A moment bootstrap for the Hubbard model on the anisotropic triangular lattice at n = 1

Spin-½ electrons move on an infinite two-dimensional lattice. The bond vectors, in the lattice basis, are of two types:
  α (sides): (1,0), (0,1), with t = 1
  β (one diagonal): (1,1), with t = 0.5
Each site has six bonds.

  H = −Σ_bonds t T_ij + Σ_sites U d_i,

with T_ij = Σ_σ (c†_iσ c_jσ + h.c.), n_i = n_i↑ + n_i↓ and d_i = n_i↑ n_i↓. Here U = 2. There is n = 1 electron per site, and e is the ground-state energy per site. Which families of operators raise the lower bound on e most?

Bounds on e are rounded outwards (lower ones down, upper ones up). Gaps and percentages come from the rounded bounds.

For any operators O_a, the matrix ⟨O_a† O_b⟩ is positive semidefinite. The expectation values (moments) of a ground state averaged over the symmetries of H obey this. So the least energy of all symmetric moments that do, and that have the given density, is a lower bound, which a sum of squares certifies. Sites are named by position, so 10 is the site at (1,0). The equation of motion
  [c↑(11), H] = −0.5 [c↑(00) + c↑(22)] − [c↑(01) + c↑(10) + c↑(12) + c↑(21)] + 2 n↓(11) c↑(11)
suggests which O to try.

Positive density matrices on single bonds, kept throughout, give e ≥ −4.5250. At that optimum the amplitudes g = ⟨c†_i↑ c_j↑⟩ around a site have Σg² = 6 × 0.4975² ≈ 1.485, above Pauli's limit ⟨n↑⟩(1 − ⟨n↑⟩) = 0.500 × 0.500 ≈ 0.250. Operators are taken from windows: those of radius 0 and 1, counted in bonds, around the sites 00 01 02 10 11 12 hold 6 and 18 sites. Taking as O every c_i and c†_i in the largest window gives −1.7859. That optimum has Σg² = 4 × 0.202² + 2 × 0.106² ≈ 0.186. The site is empty, spin up, spin down or doubly occupied with probabilities 0.0213, 0.4787, 0.4787 and 0.0213, for which Cauchy–Schwarz allows 0.4787(√0.0213 + √0.0213)² ≈ 0.041, so no state has these moments. Adding b_iσ = (2n_i,−σ − 1)c_iσ gives −1.4149.

Upper bounds come from trial states. Uncorrelated sites, filled at random so as to minimize just the on-site terms, have energy 0. A Hartree–Fock state with no appreciable local spins and about equal densities on all sites gives e ≤ −1.2173. Separate strips holding 5/6 of the bonds, in matrix-product states of bond dimension 50, give e ≤ −1.0346. A gap is the distance from a lower bound to −1.2173, relative to the energy 1.2173 gained over the uncorrelated sites.

Each round now tries every remaining family and keeps the best. One-site operators fill the window of radius 1, and the others that of radius 0, which has 9 bonds. Here a pair i, j is a bond; a triple i, j, k is any three connected sites; l is two bonds from i; ñ_i = n_i − 1; S is the spin. Adjoints and all spin components are included. The 4-site ρ is the density matrix of the sites 00 01 10 11. A ground state also has ⟨[H, O]⟩ = 0, which is tried for number-conserving O of low degree whose equation needs no new moments. Trials above a size limit were skipped. Each entry is the rise of the rounded lower bound, in percent of the distance 0.1976 from −1.4149 to the upper bound, and 0 stands for anything under 0.05.
family | new moments at first | round 1 | round 2 | round 3 | round 4 | round 5 | round 6
{n_i, n_i², S_i, c†_i c_j} | 184 | 0 | 0 | 0 | 0 | 0 | 0
{c_i c_i, c_i c_j} | 69 | 0 | 0 | 0 | 0 | 0 | 0
ñ_i c_j | 135 | 1.1 | 0.9 | 0.4 | 0.4 | kept | kept
S_i c_j | 163 | 4.4 | kept | kept | kept | kept | kept
c†_i c_j c_j | 139 | 0.3 | 0.5 | 0.3 | 0.3 | 0.6 | kept
S_i S_j | 31 | 0 | 0 | 0 | 0 | 0 | 0
ñ_i ñ_j | 16 | 0 | 0 | 0 | 0 | 0 | 0
S_i b_j | 163 | 3.0 | 2.5 | kept | kept | kept | kept
c†_i c_j c_k | 1027 | 0.1 | 1.2 | not tried | not tried | not tried | not tried
c†_i c_l | 31 | 0 | 0 | 0 | 0 | 0 | 0
S_i c_l | 138 | 0.6 | 1.4 | 2.1 | kept | kept | kept
S_i S_l | 20 | 0 | 0 | 0 | 0 | 0 | 0
4-site ρ | 283 | 0 | 0.2 | 0.1 | 0.1 | 0.1 | 0.1
⟨[H, O]⟩ = 0 | 0 | no equations | no equations | no equations | no equations | no equations | 0.2
Once S_i c_j is in, the gain from c†_i c_j c_k grows from 0.1% to 1.2%. Once S_i c_j is in, the gain from S_i c_l grows from 0.6% to 1.4%.

In the ladder each row adds to those above it. The last columns are some uncertified means at one optimum. Sums and limits use their unrounded values.
added | moments | largest matrix | seconds for this solve alone | lower bound | gap | d_i | T_ij on α | T_ij on β | S_i·S_j on α | S_i·S_j on β | Σg² | its Cauchy–Schwarz limit
bonds only | 18 | 4 | <0.1 | −4.5250 | 272% | 0.225 | 1.990 | 1.990 | −0.412 | −0.412 | 1.485 | 0.248
c_i | 35 | 18 | <0.1 | −1.7859 | 47% | 0.021 | 0.808 | 0.425 | −0.718 | −0.520 | 0.186 | 0.041
b_i | 69 | 36 | <0.1 | −1.4149 | 16% | 0.168 | 0.782 | 0.373 | −0.297 | −0.201 | 0.170 | 0.223
S_i c_j | 232 | 54 | 0.2 | −1.4062 | 16% | 0.177 | 0.787 | 0.372 | −0.096 | −0.009 | 0.172 | 0.228
S_i b_j | 481 | 72 | 0.7 | −1.4013 | 15% | 0.181 | 0.789 | 0.370 | −0.095 | −0.009 | 0.173 | 0.231
S_i c_l | 663 | 82 | 0.7 | −1.3972 | 15% | 0.184 | 0.788 | 0.379 | −0.093 | −0.009 | 0.173 | 0.233
ñ_i c_j | 924 | 100 | 1 | −1.3965 | 15% | 0.185 | 0.788 | 0.379 | −0.092 | −0.009 | 0.173 | 0.233
c†_i c_j c_j | 1238 | 118 | 3 | −1.3954 | 15% | 0.186 | 0.788 | 0.382 | −0.090 | −0.008 | 0.173 | 0.233
⟨[H, O]⟩ = 0 | 1238 | 118 | 3 | −1.3951 | 15% | 0.188 | 0.790 | 0.382 | −0.089 | −0.009 | 0.174 | 0.234
A spin with six neighbours has Σ_j S_i·S_j ≥ −2. In the row 'b_i', a site holds a spin with probability 0.664, which allows −1.328, yet the sum is −1.591. The later rows respect this to 0.01.

From the bound −1.3951 after round 6, leaving out c_i costs 0.4099; b_i costs 0.1667; S_i c_j costs 0.0079; S_i c_l costs 0.0038; S_i b_j costs 0.0035; ñ_i c_j costs 0.0015; c†_i c_j c_j costs 0.0014; ⟨[H, O]⟩ = 0 costs 0.0003.

The gap 0.1778 of the best bound splits among the terms of H by the difference of their uncertified means:
term | coefficient per site | mean in the bound | in the best trial state | part of the gap
d_i | 2 | 0.1876 | 0.2500 | 0.125
T_ij on α bonds | −2 | 0.7896 | 0.7668 | 0.046
T_ij on β bonds | −0.5 | 0.3822 | 0.3677 | 0.007

Result: −1.3951 ≤ e ≤ −1.2173, a gap of 15%.